The lowest energy per electron in the attractive Hubbard model on a chain with four-rings and five sites per cell

Spin-½ electrons move on an infinite one-dimensional lattice with sites A, B, C, D and E in each cell. Each cell's bonds, with the far end's cell offset in brackets, are of three types:
  α: A–C, A–D, B–C, B–D
  β: C–E, D–E
  γ: E–E(1)
Coordination numbers are 2 for A and B, 3 for C and D, and 4 for E.

  H = −Σ_bonds t T_ij + Σ_sites U d_i,

with T_ij = Σ_σ (c†_iσ c_jσ + h.c.), n_i = n_i↑ + n_i↓ and d_i = n_i↑ n_i↓. Here t = 1 and U = −4. What is the least x = x_c for which H + xN ≥ 0 at every electron number N? Then −x_c is the infimum of the energy per electron.

Bounds are rounded outwards (lower ones down, upper ones up), and Lanczos's values of Δ up. Percentages come from the printed bounds.

A lower bound on x_c. A pair of energy Δ shows that x_c ≥ −Δ/2. At wave number k the one-electron levels solve ε⁵ + (2 cos k)ε⁴ − 6ε³ − (8 cos k)ε² = 0. Apply c†_A↑ c†_A↓ + c†_B↑ c†_B↓ + 2 c†_C↑ c†_C↓ + 2 c†_D↑ c†_D↓ + 4 c†_E↑ c†_E↓, summed over the cells R with phase exp(ikR) at k = 0, to the empty lattice. Lanczos's recursion from this state has the diagonal elements −4, 0, −80/3933, ≈0.10131, ≈−0.33902 and squared couplings 172/13, 7866/559, ≈7.0471, ≈11.855. Numbers marked ≈ are rounded from exact fractions, which the later steps use. Two vectors give Δ = −2 − √(4 + 172/13) ≤ −6.1509, and further ones −6.8002, −6.9192 and −6.9669.
A larger basis has every configuration, up to translation, that H reaches in a few steps from a pair within one site. With 155 of them, the lowest Δ is about −6.993 at k = 0, −6.936 at π/6, −6.795 at π/3, −6.641 at π/2, −6.535 at 2π/3, −6.481 at 5π/6 and −6.466 at π. At k = 0 the proved bounds are:
steps | configurations | x_c is at least
1 | 19 | 3.0858
2 | 37 | 3.4026
3 | 63 | 3.4648
4 | 105 | 3.4881
6 | 205 | 3.4981
9 | 355 | 3.4986
Going on to 505 configurations adds nothing at this precision.
One electron at k = 0 has energy at most −3.1027, so x_c ≥ 3.1027, which is no better.

An upper bound. Spread the terms of one cell of H + xN over equivalent places in a cluster operator h, or in several (I, II, …). The whole is then a positive sum of symmetric copies of these, so if the empty state is lowest in each, it is an exact ground state. The table has the least x for which this was proved, with each type of term's total shared equally and with the shares optimized. In equal sharing, each of several clusters counts once for every symmetric copy that it has per cell. The equivalent sites are A ~ B and C ~ D. Sites are named by position, so B1 is site B of cell 1.
row | sites | bonds | equal weights | optimized | excess over 3.4986 | seconds
(a) | C0 E0; A0 C0; E0 E1 | 1β; 1α; 1γ | 5.124 | 4.081 | 17% | <0.1
(b) | A0 C0 E0; C0 E0 E1 | 1α 1β; 1β 1γ | 4.504 | 3.945 | 13% | 0.1
(c) | A0 C0 E0 E1 | 1α 1β 1γ | 4.088 | 3.904 | 12% | <0.1
(d) | A0 C0 D0 E0 E1 | 2α 2β 1γ | 4.018 | 3.852 | 10% | <0.1
(e) | A0 B0 C0 D0 E0 E1 | 4α 2β 1γ | 4.002 | 3.841 | 9.8% | 0.2
(f) | A0 B0 C0 D0 E0 C1 E1 | 4α 3β 1γ | 3.925 | 3.816 | 9.1% | 0.6
(g) | E0 A1 B1 C1 D1 E1 E2 | 4α 2β 2γ | 4.388 | 3.691 | 5.5% | 0.6
(h) | A0 B0 C0 D0 E0 C1 D1 E1 | 4α 4β 1γ | 3.986 | 3.792 | 8.4% | 2
(i) | C0 E0 A1 B1 C1 D1 E1 E2 | 4α 3β 2γ | 4.197 | 3.676 | 5.1% | 3

Row (a), with sites numbered from 1 as listed, has bonds β 12 in I, α 12 in II and γ 12 in III. At x = 4.09, take
  h on I = −2 T_12 − 9.177 d_1 + 0.543 d_2 + 6.207 n_1 + 0.65 n_2.
  h on II = −4 T_12 − 8 d_1 + 1.177 d_2 + 8.18 n_1 + 1.973 n_2.
  h on III = −T_12 − 4.543(d_1 + d_2)/2 + 3.44(n_1 + n_2)/2.
With 1, 2, … electrons the lowest levels are all positive: about 0.005, 0.01, 3.08, 5.08 on I; 0.01, 0.03, 7.55, 13.48 on II; 0.72, 0.004, 1.89, 2.34 on III. So x_c ≤ 4.09. The table's 4.081 has a separate certificate, not shown, with less rounded coefficients.

Row (b) has bonds α 12, β 23 in I and β 12, γ 23 in II. At x = 3.95, take
  h on I = −4 T_12 − 0.674 T_23 − 8 d_1 − 3.485 d_2 + 0.126 d_3 + 7.9 n_1 + 4.516 n_2 + 0.185 n_3.
  h on II = −1.326 T_12 − T_23 − 4.515 d_1 − 4.719 d_2 + 0.593 d_3 + 3.384 n_1 + 3.418 n_2 + 0.347 n_3.
The levels are all positive: about 0.002, 0.007, 0.87, 1.35, 9.28, 13.84 on I; 0.002, 0.004, 0.96, 1.80, 4.23, 5.66 on II. So x_c ≤ 3.95. The table's 3.945 has a separate certificate.

Row (c) has bonds α 12, β 23, γ 34. At x = 3.91, take
  h = −4 T_12 − 2 T_23 − T_34 − 8 d_1 − 8 d_2 − 4.602 d_3 + 0.602 d_4 + 7.82 n_1 + 7.82 n_2 + 3.557 n_3 + 0.353 n_4.
The levels are all positive: about 0.003, 0.009, 1.02, 1.99, 4.62, 6.09, 14.86, 19.10. So x_c ≤ 3.91. The table's 3.904 has a separate certificate.

Row (d) has bonds α 12 13, β 24 34, γ 45. At x = 3.86, take
  h = −4(T_12 + T_13)/2 − 2(T_24 + T_34)/2 − T_45 − 8 d_1 − 8(d_2 + d_3)/2 − 3.91 d_4 − 0.09 d_5 + 7.72 n_1 + 7.72(n_2 + n_3)/2 + 3.154 n_4 + 0.706 n_5.
The levels are all positive: about 0.24, 0.01, 1.12, 1.76, 4.23, 5.07, 7.67, 9.00, 15.65, 18.60. So x_c ≤ 3.86. The table's 3.852 has a separate certificate.

Row (i) is best, and equal weights reach only 3.925. Result: 3.4986 ≤ x_c ≤ 3.676. So no larger complex can lie more than 0.1774 per electron below the best of the trial states. The upper bound comes from row (i), by a separate certificate that is not shown.